Casimir inequalities for the spin-(3/2, 1) Heisenberg dimerized J₁–J₂ chain

Each cell n ∈ ℤ has spins aₙ and bₙ of lengths 3/2 and 1 (ħ = 1), and

H = Σₙ [4 aₙ·bₙ + 3 bₙ·aₙ₊₁ + 8 (aₙ·aₙ₊₁ + bₙ·bₙ₊₁)].

Bound the ground-state energy per cell, e, in exact rationals by adding angular momenta.

Bounds and percentage ranges are rounded outwards (lower ends down, upper ends up), but a fraction's decimal after ≈ is rounded to the nearest. The gap and percentages come from the printed bounds.

Averaged over n, let x = ⟨aₙ·bₙ⟩, y = ⟨bₙ·aₙ₊₁⟩, z = ⟨aₙ·aₙ₊₁⟩ and u = ⟨bₙ·bₙ₊₁⟩, so that e = 4x + 3y + 8z + 8u. A block here is two groups of spins, with one coupling inside each and one between them. The pairs in a group of total length A add up to [A(A + 1) − Σs(s + 1)]/2, and groups of lengths A ≥ B have a scalar product in [−B(A + 1), AB]. A block's lowest level is a linear inequality on the means, and a linear program combines these.

Single bonds give x ≥ −5/2, y ≥ −5/2, z ≥ −15/4 and u ≥ −2, so e ≥ −10 − 15/2 − 30 − 16 = −127/2 = −63.5.

Blocks of three spins:
- With b₁ + a₂ of length ½, 3/2 or 5/2, 5 a₁·(b₁ + a₂) + 3 b₁·a₂ is at least −25/4 − 15/2 = −55/4, −75/4 − 3 = −87/4 or −105/4 + 9/2 = −87/4, so 5x + 3y + 5z ≥ −87/4 (the last optimum had −155/4).
- With b₁ + b₂ of length 0, 1 or 2, 2 a₂·(b₁ + b₂) + 5 b₁·b₂ is at least 0 − 10 = −10, −5 − 5 = −10 or −9 + 5 = −4, so 2x + 2y + 5u ≥ −10 (was −20).
- a₂·(a₁ + a₃) ≥ −3/2×(3 + 1), so z ≥ −3 (was −15/4).
- b₂·(b₁ + b₃) ≥ −1×(2 + 1), so u ≥ −3/2 (was −2).
Then e = (1/2)(5x + 3y + 5z) + (3/4)(2x + 2y + 5u) + (11/2)z + (17/4)u ≥ −87/8 − 15/2 − 33/2 − 51/8 = −165/4 = −41.25. An optimal point is x = −3/2, y = 1/4, z = −3, u = −3/2.

Blocks of four spins:
- With b₁ + a₂ of length ½, 3/2 or 5/2, 5 (a₁ + b₂)·(b₁ + a₂) + 7 b₁·a₂ is at least −35/4 − 35/2 = −105/4, −105/4 − 7 = −133/4 or −175/4 + 21/2 = −133/4, so 10x + 7y + 5z + 5u ≥ −133/4 (was −143/4).
Then e = (1/3)(10x + 7y + 5z + 5u) + (1/3)(2x + 2y + 5u) + (19/3)z + (14/3)u ≥ −133/12 − 10/3 − 19 − 7 = −485/12 ≈ −40.4167. An optimal point is x = −2/3, y = −7/12, z = −3, u = −3/2. Such blocks of five or six gain nothing in x, y, z and u alone.

Bring in the uncoupled p = ⟨aₙ·bₙ₊₁⟩ and q = ⟨aₙ·aₙ₊₂⟩, which must cancel in the end:
- With a₁ + a₂ + b₂ of length 0, 1, 2, 3 or 4, 2 b₁·(a₁ + a₂ + b₂) + a₁·a₂ + a₁·b₂ + a₂·b₂ is at least −19/4, −31/4, −31/4, −27/4 or −19/4, so 3x + 2y + z + 2u + p ≥ −31/4.
- With a₁ + b₂ + a₃ of length 0, 1, 2, 3 or 4, 8 a₂·(a₁ + b₂ + a₃) + 3 (a₁·b₂ + a₁·a₃ + b₂·a₃) is at least −57/4, −125/4, −165/4, −177/4 or −177/4, so 8x + 3y + 16z + 3p + 3q ≥ −177/4.
- With b₂ + a₃ of length ½, 3/2 or 5/2, −5 a₁·(b₂ + a₃) + 3 b₂·a₃ is at least −15/4 − 15/2 = −45/4, −45/4 − 3 = −57/4 or −75/4 + 9/2 = −57/4, so 3y − 5p − 5q ≥ −57/4.
- With a₁ + a₃ of length 0, 1, 2 or 3, 2 a₂·(a₁ + a₃) + a₁·a₃ is at least 0 − 15/4 = −15/4, −5 − 11/4 = −31/4, −9 − 3/4 = −39/4 or −12 + 9/4 = −39/4, so 4z + q ≥ −39/4.
Then e = (3/4)(3x + 2y + z + 2u + p) + (7/32)(8x + 3y + 16z + 3p + 3q) + (9/32)(3y − 5p − 5q) + (3/4)z + (3/4)(4z + q) + (13/2)u ≥ −93/16 − 1239/128 − 513/128 − 9/4 − 117/16 − 39/4 = −621/16 = −38.8125. An optimal point is x = −3/16, y = −11/16, z = −3, u = −3/2, p = 3/16, q = 9/4.

Bring in the uncoupled r = ⟨bₙ·aₙ₊₂⟩, which must cancel in the end:
- With a₁ + b₁ + b₂ + a₃ of length 0, 1, 2, 3, 4 or 5, 8 a₂·(a₁ + b₁ + b₂ + a₃) + 3 (a₁·b₁ + a₁·b₂ + a₁·a₃ + b₁·b₂ + b₁·a₃ + b₂·a₃) is at least −69/4, −137/4, −177/4, −189/4, −189/4 or −177/4, so 11x + 11y + 16z + 3u + 3p + 3q + 3r ≥ −189/4.
- With a₁ + b₁ + b₂ of length ½, 3/2, 5/2 or 7/2, −5 a₃·(a₁ + b₁ + b₂) + 3 (a₁·b₁ + a₁·b₂ + b₁·b₂) is at least −15/4 − 21/2 = −57/4, −45/4 − 6 = −69/4, −75/4 + 3/2 = −69/4 or −105/4 + 12 = −57/4, so 3x − 5y + 3u + 3p − 5q − 5r ≥ −69/4.
- With b₁ + b₂ of length 0, 1 or 2, −2 a₃·(b₁ + b₂) + 3 b₁·b₂ is at least 0 − 6 = −6, −3 − 3 = −6 or −6 + 3 = −3, so −2y + 3u − 2r ≥ −6.
Then e = (3/16)(11x + 11y + 16z + 3u + 3p + 3q + 3r) + (47/208)(8x + 3y + 16z + 3p + 3q) + (9/208)(3x − 5y + 3u + 3p − 5q − 5r) + (9/52)(−2y + 3u − 2r) + (57/208)(3y − 5p − 5q) + (9/26)(4z + q) + (353/52)u ≥ −567/64 − 8319/832 − 621/832 − 27/26 − 3249/832 − 27/8 − 1059/104 = −3963/104 ≈ −38.1058. An optimal point is x = −111/104, y = 51/104, z = −303/104, u = −3/2, p = 129/104, q = 99/52, r = 27/104.

All two-group blocks of up to six among seven consecutive spins (ordered a₁, b₁, a₂, …), with 12 unknowns, give e ≥ −2811/74 ≈ −37.9865 from 8 inequalities, a separate certificate that is not printed. The uncoupled p, q and r were picked with hindsight, by trying subsets of the means in this program's certificate.

From above, take products of blocks in which two groups at full length are coupled to their least total spin. The projection theorem gives the moments, and a bond between blocks has their product. Periods of 1, 2, 3 and 4 cells were searched.
- Single spins, repeated every two cells: point a₁, b₂ up and b₁, a₂ down. Then x = −3/2, y = 3/2, z = −9/4 and u = −1, so e ≤ −55/2 = −27.5.
- Pairs: nothing lower was found.
- Up to four spins, repeated every four cells: couple a₁ + b₂ + a₃ (spin 4) with a₂ to total spin 5/2, pointing up, so that, for example, ⟨a₂·b₂⟩ = −15/8, ⟨a₁·a₂⟩ = −45/16, ⟨bᶻ₂⟩ = 25/28, ⟨aᶻ₁⟩ = 75/56 and ⟨aᶻ₂⟩ = −15/14; couple b₃ + a₄ + b₅ (spin 7/2) with b₄ to total spin 5/2, pointing down, so that, for example, ⟨a₄·b₄⟩ = −27/14, ⟨b₃·b₄⟩ = −9/7, ⟨aᶻ₄⟩ = −135/98, ⟨bᶻ₃⟩ = −45/49 and ⟨bᶻ₄⟩ = 5/7. Then x = (−2×3375/2744 − 15/8 − 27/14)/4 = −17187/10976, y = (675/686 + 2×3/2 + 375/392)/4 = 13557/10976, z = (−2×45/16 − 2×10125/5488)/4 = −3195/1372 and u = (−2×1125/1372 − 2×9/7)/4 = −2889/2744, so e ≤ −325005/10976 ≈ −29.6105.

Numerically, locally translation-invariant density matrices on 7 spins certify e ≥ −36.614 (2 s for the best cluster tried), and a matrix-product state of bond dimension 32 certifies e ≤ −34.910 (0.9 s). The gap between the rational bounds −2811/74 (from all two-group blocks) and −325005/10976 is 8.38, about 24% of |e| ≈ 34.910. By the numerical bounds, the rational lower bound's own error is 16 to 37% of that gap.

The matrix-product state has x = −1.22837, y = 0.97702, z = −2.77096, u = −1.34505, p = 1.13087, q = 1.84357 and r = −0.78776 (uncertified). Its excess over −3963/104, which includes its own error, is the sum of each inequality's slack times its multiplier:

inequality | slack | multiplier | product
11x + 11y + 16z + 3u + 3p + 3q + 3r ≥ −189/4 | 2.67468 | 3/16 | 0.5015
8x + 3y + 16z + 3p + 3q ≥ −177/4 | 1.94206 | 47/208 | 0.4388
3x − 5y + 3u + 3p − 5q − 5r ≥ −69/4 | 2.75820 | 9/208 | 0.1193
−2y + 3u − 2r ≥ −6 | 1.58633 | 9/52 | 0.2746
3y − 5p − 5q ≥ −57/4 | 2.30886 | 57/208 | 0.6327
4z + q ≥ −39/4 | 0.50973 | 9/26 | 0.1764
u ≥ −3/2 | 0.15495 | 353/52 | 1.0519

These products, from the rounded means, add up to 3.1952.

With coupling J on the z and u bonds, e = 4x + 3y + Jz + Ju. Keep to coupled pairs. Other blocks then matter too, and give x + y ≥ −4, 3x + 3y + z ≥ −39/4, x + y + u ≥ −7/2, 5x + 2y + 5u ≥ −29/2, 7x + 6y + 3z + 3u ≥ −91/4 and 7x + 10y + 5z + 5u ≥ −133/4.

J | optimal x, y, z, u | e ≥
0 to 3/4 | −5/2, −3/2, 9/4, 1/2 | −29/2 + (11/4)J
3/4 to 15/17 | −5/2, −1, 3/4, 0 | −13 + (3/4)J
15/17 to 3/2 | −5/2, −9/14, −9/28, −1/7 | −167/14 − (13/28)J
3/2 to 21/11 | −5/2, −1/6, −13/12, −1/3 | −21/2 − (17/12)J
21/11 to 35/17 | −1, −1, −41/20, −6/5 | −7 − (13/4)J
35/17 to 10/3 | −33/52, −33/52, −3, −97/65 | −231/52 − (292/65)J
10/3 to 16 | −2/3, −7/12, −3, −3/2 | −53/12 − (9/2)J